Stretching zero-point energy of SSO

Consider the 2 bonds of SSO, leaving out all other motion: 1 is S–S (1.897 Å, a = 1.74 Å⁻¹); 2 is O–S (1.461 Å, a = 2.19 Å⁻¹). With Δrᵢ a bond's extension and aᵢ its Morse parameter, let xᵢ = aᵢΔrᵢ ∈ ℝ, pᵢ = −i∂/∂xᵢ and yᵢ = 1 − exp(−xᵢ). Wilson's kinetic matrix and B3LYP/def2-TZVPP force constants, rounded and without couplings under 0.4%, give symmetric matrices g and f. In cm⁻¹, H = p·gp + y·fy, with

p·gp = 3.19p₁² + 7.58p₂² − 1.9p₁p₂,
y·fy = 37600y₁² + 47400y₂² + 3700y₁y₂.

Bound its lowest eigenvalue E. All claims are about this model, not about experiment.

Bounds, including any figure marked "at least" or "at most", are rounded outwards (lower ones down, upper ones up); within lower bounds, ε and d·η/2 are rounded up, and the bonds' energies down, while the full N is shrunk slightly. The percentages below come from the printed numbers.

Uncoupled, each bond would be a Morse oscillator with energy √(gᵢᵢfᵢᵢ) − gᵢᵢ/4, in all 345.532 + 597.515 = 943.047. Since |2gᵢⱼpᵢpⱼ| ≤ ε(gᵢᵢpᵢ² + gⱼⱼpⱼ²) for ε = |gᵢⱼ|/√(gᵢᵢgⱼⱼ), and likewise for f, paying for the cross terms leaves the shares (0.806, 0.806) of the gᵢᵢ and (0.956, 0.956) of the fᵢᵢ. So E ≥ 303.36 + 524.63 = 827.99, and with one quantum in bond 1 the next level is at least 1430.87.

Completing a square with any vector field F(x) gives p·gp ≥ div F − F·g⁻¹F. Take F = N(y − η) for a matrix N with diagonal d, so that div F = Σdᵢ(1 − yᵢ), and put η = f⁻¹d/2. What remains is a quadratic form, and

E ≥ tr N − d·η/2 whenever f − Nᵀg⁻¹N ⪰ 0.

For N = diag(309.7, 560.7) that matrix has the pivots 6370, 9.17, and E ≥ 870.4 − 2.21. The choice N = √(gf) makes the matrix vanish. Its trace is half the sum of the harmonic frequencies 677.3, 1201.7, which before their rounding is at least 939.518. It has d = (342.38, 597.14) and η = (0.00425, 0.00613), whose unrounded values give d·η/2 ≤ 2.559. A rounded version that passes the test exactly is N = [342.38, −41.65; −23.09, 597.13], which gives 936.951.

From above, take the product of exp(−bᵢ(1 − mᵢ)xᵢ + bᵢyᵢ), with b = (108.6, 79.08) and means ⟨y⟩ = m = (0.0043, 0.00615). Its energy is 470.34 (kinetic) + 470.22 (variances) + 2.59 (m·fm). Ritz's method multiplies it by polynomials in y. Each distance below is to the best opposite bound, 936.97038 or 936.97054, relative to the anharmonic correction 2.559.

method | bound | distance | time
N diagonal | ≥ 868.19 | 2690% | 20 ms
N full (4 entries) | ≥ 936.959 | 0.45% | 2 ms
degree 0 (1 function) | ≤ 943.2 | 243% | 10 ms
degree 2 (6 functions) | ≤ 937.037 | 2.6% | 10 ms
degree 4 (15 functions) | ≤ 936.9716 | 0.048% | 10 ms
degree 6 (28 functions) | ≤ 936.97054 | 0.0063% | 10 ms

Temple's inequality, with the variance 0.07264 at degree 6 and the next level's bound 1430.87, gives E ≥ 936.97038. That beats the full N. So 936.97038 ≤ E ≤ 936.97054 for SSO, and the uncoupled value is too high by at least 6.0.

Relative to the diagonal, bonds 1 and 2 are coupled by −0.193 in g and 0.044 in f, and their y's have correlation −0.115 in the Ritz state. Ignoring it costs at most 69 from below (N diagonal) and at most 6.3 from above (a product).

Gaps and ratios use the printed bounds unless stated. Intermediate decimals and uncertified values are each rounded from full precision. The final lower bound is from Temple's inequality. The rounded N that is printed proves less.